A spin-1 Coulomb problem with Rashba coupling

In effective atomic units, H = ½p² + (S_xp_y − S_yp_x) − 1/r, with spin-1 matrices S. Enclose E, the second level with J_z = L_z + S_z = 0 and even parity in z, in the 3D continuum.

Bounds are rounded outwards (lower ones down, upper ones up), and each ε up to which W ≥ 0 is proved is rounded down. Gaps and percentages come from the printed numbers.

Without the attraction, H₀ has the lowest band ½p² − √(p_y² + p_x²). Its minimum is at |p| = 1, where the energy is E₀ = −1²/2 = −0.5.

Giving 0.165p² to the attraction puts its second level in this sector, n = 2, at −0.125/0.33. Then the band of H₀ − 0.165p² starts at −1²/1.34 = −50/67. Together, E ≥ −1.1251.

To prove E ≥ ε, show that H − ε has at most one negative eigenvalue. For a share t of the kinetic energy, write H − ε = [t(p² + λ²)/2 − 1/r] + W. The bracket is diagonal in the Sturmians, which are Coulomb functions with the common exponent λ and ⟨1/r⟩ = 1. Its entries are tλn − 1, with n = radial nodes + ℓ + 1, so only the first few are negative. If W ≥ 0, then W ≥ WP(PWP)⁻¹PW for any projector P (Aronszajn), and with P on a few Sturmians that leaves a finite matrix.

Now P takes all Sturmians with n ≤ N. The upper bound is Rayleigh–Ritz's in the same shells, with its own λ, and both are checked in interval arithmetic.
N | functions | λ | t | lower | upper | gap/binding | seconds, given λ
2 | 4 | 1.4 | 0.27 | −0.98 | −0.12 | 4.4 | 0.008
3 | 8 | 1.4 | 0.22 | −0.86 | −0.50 | 1.9 | 0.008
5 | 21 | 1.2 | 0.19 | −0.755 | −0.652 | 0.53 | 0.009
7 | 40 | 1.2 | 0.16 | −0.711 | −0.6853 | 0.13 | 0.01
10 | 80 | 1.2 | 0.149 | −0.6958 | −0.69374 | 0.011 | 0.02
14 | 154 | 1.2 | 0.148 | −0.694615 | −0.694568 | 2.4e-4 | 0.05
20 | 310 | 1.2 | 0.148 | −0.69459104 | −0.69459091 | 6.7e-7 | 0.2
The binding energy obeys 0.19459091 ≤ E₀ − E ≤ 0.19459104, and relative gaps use its lower end. The earlier lower bound falls short of the best upper one by 221% (shared kinetic energy).

Keeping only the lowest angular momenta, at N = 14 and the same λ, with t searched afresh:
max ℓ | its weight in ψ at N = 20 (uncertified) | lower | upper
0 | 0.3414 | −1.17 | −0.12
1 | 0.3922 | −0.85 | −0.58
2 | 0.1422 | −0.785 | −0.648
3 | 0.0762 | −0.740 | −0.678
4 | 0.0281 | −0.715 | −0.6878

At N = 14 and λ = 1.2, a small t leaves more Sturmians with tλn < 1, and a large t makes W ≥ 0 fail sooner:
t | 1/(tλ) | W ≥ 0 is proved up to ε = | lower
0.01 | 83.3 | −0.5123 | none found
0.04 | 20.8 | −0.5497 | none found
0.08 | 10.4 | −0.6011 | −0.69482
0.148 | 5.63 | −0.6935 | −0.694615
0.29 | 2.87 | −0.9131 | −0.914

The best Ritz function's moments (uncertified) are ⟨1/r⟩ ≈ 0.355, ⟨r⟩ ≈ 3.70 and ⟨S_xp_y − S_yp_x⟩ ≈ −1.03.

Other levels, bounded the same way:
sector | level | lower | upper | level − E ≥ | ≤
J_z = 1, even in z | 1 | −1.07323 | −1.07322 | −0.37864 | −0.37862
J_z = 2, even in z | 1 | −0.79860 | −0.79859 | −0.10401 | −0.10399
J_z = 0, odd in z | 1 | −0.69460 | −0.69458 | −0.00001 | 0.00002
J_z = 0, even in z | 1 | −1.22329 | −1.22324 | −0.52870 | −0.52864

Varying a factor on the coupling:
factor | E₀ | binding at least | at most
0.3 | −0.045 | 0.14984 | 0.14986
0.7 | −0.245 | 0.18140 | 0.18141
1 | −0.5 | 0.19459 | 0.19460
1.4 | −0.98 | 0.20465 | 0.20466